The shared proton in protonated cis-glyoxal

In protonated cis-glyoxal (SMILES O=CC=[OH+]), let x be the part of the nuclei's displacement that changes sign when the proton moves from one O to the other, and y the accompanying part that does not, in mass-weighted units of 0.499 and 0.508 √u Å. In cm⁻¹, on the whole plane,

H = −67.8 ∂²/∂x² − 65.4 ∂²/∂y² + V(x) + 3560(y − x²)², V = −2714x² + 1560x⁴.

The surface was fitted to MP2/def2-TZVPP energies near the valley, for |x| ≤ 1 (rms error 100 cm⁻¹); the rounded numbers define H. With other modes frozen and an approximate barrier, its splittings can be far from the molecule's. Bound the lowest levels that are even and odd in x, E₀ and E₁, and δ = E₁ − E₀. All claims are about this model, not about experiment.

Bounds, including intermediate ones, derived ones and any figure marked "at least", are rounded outwards (lower ones down, upper ones up). Percentages and values of δ come from the printed numbers.

The valley y = x² has minima of −1180.4 at x = ±0.933. At each x, the motion in y is an oscillator with ground energy √(65.4·3560) ≥ 482.518. Replacing it by that number lowers H (Brattsev and Epstein's form of the Born–Oppenheimer bound). The remaining −67.8 d²/dx² + V has certified levels above −637.567 and −604.825, so E₀ and E₁ are at least −155.049 and −122.307.

The same oscillator state, f(x)exp(−a(y − x²)²/2) with a = √(3560/65.4), gives Born and Huang's upper bounds. Its dependence on x adds 2·67.8·ax² ≤ 1000.5x² to V, and the levels are at most 346.239 and 519.822. Holding the Gaussian at y = 0.55 instead turns V into 1076.9 − 6630x² + 5120x⁴, and gives 286.982 and 311.870.

For a convergent lower bound, set aside 0.2 of the spring as a fixed oscillator:

3560(y − x²)² = 712(y − 0.55)² + 2848S² − (712/0.8)(x² − 0.55)², S = y − 0.55 − (x² − 0.55)/0.8.

V plus the negative term is about −19806.42 + 5501x² + 670(x² − 5.4)². So H is two oscillators, with quanta 1221.4 and 431.58, plus squares. Bazley and Fox's S² ≥ SPS, with P the projector on products of N states in x, of one parity, and L in y, and the like for the other square, leaves a finite matrix. The upper ends are Ritz values in (N + 1) × (L + 1) states. Past 8 × 6, each row is the tightest on E₀ of three sizes tried.

N × L | E₀ | E₁ | δ | time
3 × 2 | [−11283, 171] | [−9894, 203] | [−10065, 11486] | 20 ms
4 × 3 | [−8471, 126] | [−7020, 172] | [−7146, 8643] | 20 ms
6 × 4 | [−2689, 114] | [−1490, 162] | [−1604, 2851] | 20 ms
8 × 6 | [109.6, 111.2] | [156.7, 158.4] | [45.5, 48.8] | 30 ms
11 × 8 | [110.81, 110.93] | [157.91, 158.06] | [46.98, 47.25] | 50 ms
11 × 14 | [110.9019, 110.9035] | [158.0235, 158.0246] | [47.1200, 47.1227] | 100 ms

This passes the adiabatic lower bound at 8 × 6. Relative to the zero-point energy 1290, that bound is off by 21%, Born and Huang's by 18% and the fixed Gaussian's by 14%. For this model of protonated cis-glyoxal, the best bounds above give 47.1200 ≤ δ ≤ 47.1227. Differences of one-sided bounds are not bounds: the valley alone gives δ ≈ 32.742 (too low), Born and Huang's state gives δ ≈ 173.583 (too high) and the fixed Gaussian gives δ ≈ 24.888 (too low). E₀ lies below the saddle's energy plus the zero-point energy in y, by at least 370.

Gaps and ratios use the printed bounds unless stated. Intermediate decimals and uncertified values are each rounded from full precision.